A particle in an octomino

A B · ·
C D · ·
E F G H

A to H are unit squares. Bound the lowest eigenvalue λ of the continuum −∇² in the lettered region, with ψ = 0 on its walls. Is the five-point finite-difference eigenvalue a bound here?

Bounds are rounded outwards (lower ones down, upper ones up). Gaps and percentages come from the printed bounds.

Enlarging the region lowers λ, so the enclosing 4×3 box gives λ ≥ π²(1/16 + 1/9) ≥ 1.713. Rounding it into a disc of the same area 8 also lowers it (Faber–Krahn), so λ ≥ 2.4048²π/8 ≥ 2.271. Along a wall-to-wall chord of length ℓ, the kinetic energy is at least π²/ℓ² per unit probability. Summed over the axis-parallel chords through a point, 1/ℓ² is 1/16 + 1/9 = 25/144 in E and F; 1/9 + 1/4 = 13/36 in A, B, C and D; 1/16 + 1 = 17/16 in G and H. So λ ≥ 25π²/144 ≥ 1.713.

The inscribed 2×3 rectangle ABCDEF gives λ ≤ 13π²/36 ≤ 3.565. A better trial state mixes the normalized ground states of two rectangles, each extended by zero: u₁ on ABCDEF (2×3, level 3.565) and u₂ on EFGH (4×1, level 10.49). Where they overlap, (∫uᵢuⱼ, ∫∇uᵢ·∇uⱼ) is (0.214, 0.369) for u₁u₂. These are rounded to the safe side, and ψ = 50u₁ + 3u₂ has ∫ψ² ≥ 2573.2 and ∫|∇ψ|² ≤ 9117.61, so λ ≤ 3.544.

Hersch's method gives each shared edge its own number p, and adds p∫ψ² over that edge to the energy on one side and −p∫ψ² on the other, which changes nothing in total. Each square then separates into intervals with these Robin coefficients at their ends (∞ at walls), and λ is at least the lowest square's level. The table gives each interval's two coefficients and its ground state, with rounded constants and coordinates measured within the square, and adds up the exact levels, each rounded down.

square | x ends: ground state | y ends: ground state | level ≥
A | (∞, 0.01): sin(1.58x) | (−0.66, ∞): sin(0.976(1−y)) | 2.487 + 0.953 = 3.440
B | (−0.01, ∞): sin(1.56(1−x)) | (−0.65, ∞): sin(0.990(1−y)) | 2.447 + 0.979 = 3.426
C | (∞, −0.08): sin(1.52x) | (0.58, 0.66): cos(1.06y − 0.50) | 2.304 + 1.120 = 3.424
D | (0.08, ∞): sin(1.62(1−x)) | (0.24, 0.65): cos(0.892y − 0.26) | 2.624 + 0.796 = 3.420
E | (∞, −0.1): sin(1.50x) | (∞, −0.58): sin(1.08y) | 2.263 + 1.159 = 3.422
F | (0.1, 2.53): sin(1.21(1−x) + 0.45) | (∞, −0.24): sin(1.40y) | 1.459 + 1.963 = 3.422
G | (−2.53, 2.57): sinh(2.53(1−x) + 2.4) | (∞, ∞): sin(πy) | −6.400 + 9.869 = 3.469
H | (−2.57, ∞): sinh(2.54(1−x)) | (∞, ∞): sin(πy) | −6.442 + 9.869 = 3.427

Hence λ ≥ 3.420, set by D. Subdividing tightens this. Each row below uses the optimal p on its grid for the lower bound, and Rayleigh–Ritz with piecewise biquadratic functions for the upper one. Graded parts grow as 1:3:5:… from both ends.

parts per side | numbers p | functions | lower | upper | gap/upper | time
1 | 9 | 19 | 3.425 | 3.516 | 2.6% | 7 ms
2 equal | 50 | 101 | 3.449 | 3.490 | 1.2% | 10 ms
4 equal | 228 | 457 | 3.466 | 3.485 | 0.55% | 30 ms
8 equal | 968 | 1937 | 3.4753 | 3.4833 | 0.23% | 90 ms
8 graded | 968 | 1937 | 3.4787 | 3.4826 | 0.11% | 0.1 s
16 graded | 3984 | 7969 | 3.4813 | 3.4825 | 0.034% | 0.4 s

The certificate's 3.420 closes 95% of the gap between Faber–Krahn's 2.271 and the upper bound 3.4825.

On a box, the five-point Laplacian always underestimates λ. On this region it gives, in floating point:

spacing | inner points | eigenvalue | verdict
1/2 | 19 | 3.3802 | too low
1/3 | 52 | 3.4455 | too low
1/4 | 101 | 3.4659 | too low
1/6 | 247 | 3.4783 | too low
1/8 | 457 | 3.4817 | inside the enclosure
1/12 | 1069 | 3.4834 | too high
1/16 | 1937 | 3.4836 | too high
1/24 | 4441 | 3.4834 | too high

It errs on both sides, so it is no bound of either kind.